Low levels of the arctan-regularized Coulomb potential in four dimensions, bounded by tangent power laws

In the continuum in four dimensions, H = −½∇² + V(r) in atomic units, with V(r) = −arctan(0.05r)/r. A level (n,ℓ) has n radial nodes and angular momentum ℓ. Bound (0,0), (0,1), (1,0), (0,2), (1,1), (2,0), (0,4), (2,1) and (1,3), with errors relative to each level's binding energy.

Bounds are rounded outwards (lower ones down, upper ones up). Errors and gaps come from the printed numbers.

Here V′ = arctan(0.05r)/r² − 20/(r(400 + r²)) is positive, and V″ = 80(200 + r²)/(r²(400 + r²)²) − 2 arctan(0.05r)/r³. If V is a convex function of h(r), each tangent c + a h lies below V and bounds every level from below, by min–max. Concavity gives upper bounds. Any contact radius t is valid. The tables round the best t, and give the tangent's a and c, the level in the potential a h, and the bound that results. Errors are measured from the middle of the node count's intervals, in the last table.

For h = −1/r, rV″ + 2V′ = 40r/(400 + r²)² is positive, so V is convex in h. Then a = arctan(0.05t) − 20t/(400 + t²) and c = −20/(400 + t²). The Coulomb levels give E ≥ c − 0.5a²/N², with N = n + ℓ + 1.5. This is best where t³V′ = t arctan(0.05t) − 20t²/(400 + t²) equals N².
level | N | t | a | c | level of a h | lower | error
(0,0) | 1.5 | 14.6 | 0.15436 | −0.03262 | −0.00529 | −0.0380 | 7.4%
(0,1) | 2.5 | 21 | 0.3104 | −0.02378 | −0.00771 | −0.0315 | 6.1%
(1,0) | 2.5 | 21 | 0.3104 | −0.02378 | −0.00771 | −0.0315 | 20%
(0,2) | 3.5 | 27 | 0.4549 | −0.01771 | −0.00845 | −0.0262 | 5.1%
(1,1) | 3.5 | 27 | 0.4549 | −0.01771 | −0.00845 | −0.0262 | 17%
(2,0) | 3.5 | 27 | 0.4549 | −0.01771 | −0.00845 | −0.0262 | 30%
(0,4) | 5.5 | 41 | 0.7229 | −0.009611 | −0.008638 | −0.01825 | 3.3%
(2,1) | 4.5 | 34 | 0.60205 | −0.012853 | −0.008950 | −0.0219 | 25%
(1,3) | 5.5 | 41 | 0.7229 | −0.00961 | −0.00864 | −0.0183 | 11%

For h = r², rV″ − V′ = 100(240 + r²)/(r(400 + r²)²) − 3 arctan(0.05r)/r² is negative, so V is concave in h. Then a = 0.5(arctan(0.05t)/t − 20/(400 + t²))/t² and c = 10/(400 + t²) − 1.5 arctan(0.05t)/t. The oscillator gives E ≤ c + M√(0.5a), with M = 4n + 2ℓ + 4. This is best where t³V′ = t arctan(0.05t) − 20t²/(400 + t²) equals 0.25M².
level | M | t | a | c | level of a h | upper | error
(0,0) | 4 | 17.6 | 0.000020701 | −0.047415 | 0.012869 | −0.03454 | 2.4%
(0,1) | 6 | 24 | 0.00001390 | −0.04451 | 0.01582 | −0.0286 | 3.7%
(1,0) | 8 | 30 | 9.653×10⁻⁶ | −0.04145 | 0.01758 | −0.0238 | 9.1%
(0,2) | 8 | 30 | 9.653×10⁻⁶ | −0.04145 | 0.01758 | −0.0238 | 4.5%
(1,1) | 10 | 38 | 6.143×10⁻⁶ | −0.03746 | 0.01753 | −0.0199 | 11%
(2,0) | 12 | 46 | 4.084×10⁻⁶ | −0.03387 | 0.01715 | −0.0167 | 17%
(0,4) | 12 | 46 | 4.0838×10⁻⁶ | −0.033873 | 0.017147 | −0.01672 | 5.3%
(2,1) | 14 | 55 | 2.707×10⁻⁶ | −0.03041 | 0.01629 | −0.0141 | 19%
(1,3) | 14 | 55 | 2.707×10⁻⁶ | −0.03041 | 0.01629 | −0.0141 | 14%

A validated node count gives the true levels. They are shown with the gap between the best bounds above, the uncertified mean radius, and the local power 1 + rV″/V′ there:
level | E between | envelope gap | ⟨r⟩ | power
(0,0) | −0.035393 and −0.035392 | 9.8% | 17.4 | 0.93
(0,1) | −0.02970 and −0.02969 | 9.8% | 23.7 | 0.53
(1,0) | −0.02620 and −0.02619 | 29% | 29.9 | 0.23
(0,2) | −0.02493 and −0.02492 | 9.6% | 30.3 | 0.21
(1,1) | −0.02245 and −0.02244 | 28% | 36.9 | −0.01
(2,0) | −0.02010 and −0.02009 | 47% | 44.0 | −0.19
(0,4) | −0.017665 and −0.017664 | 8.7% | 45.3 | −0.21
(2,1) | −0.01752 and −0.01751 | 45% | 52.0 | −0.33
(1,3) | −0.01647 and −0.01646 | 26% | 52.9 | −0.34

Of the eight steps between these levels in order of energy, the envelopes prove (0,0) < (0,1).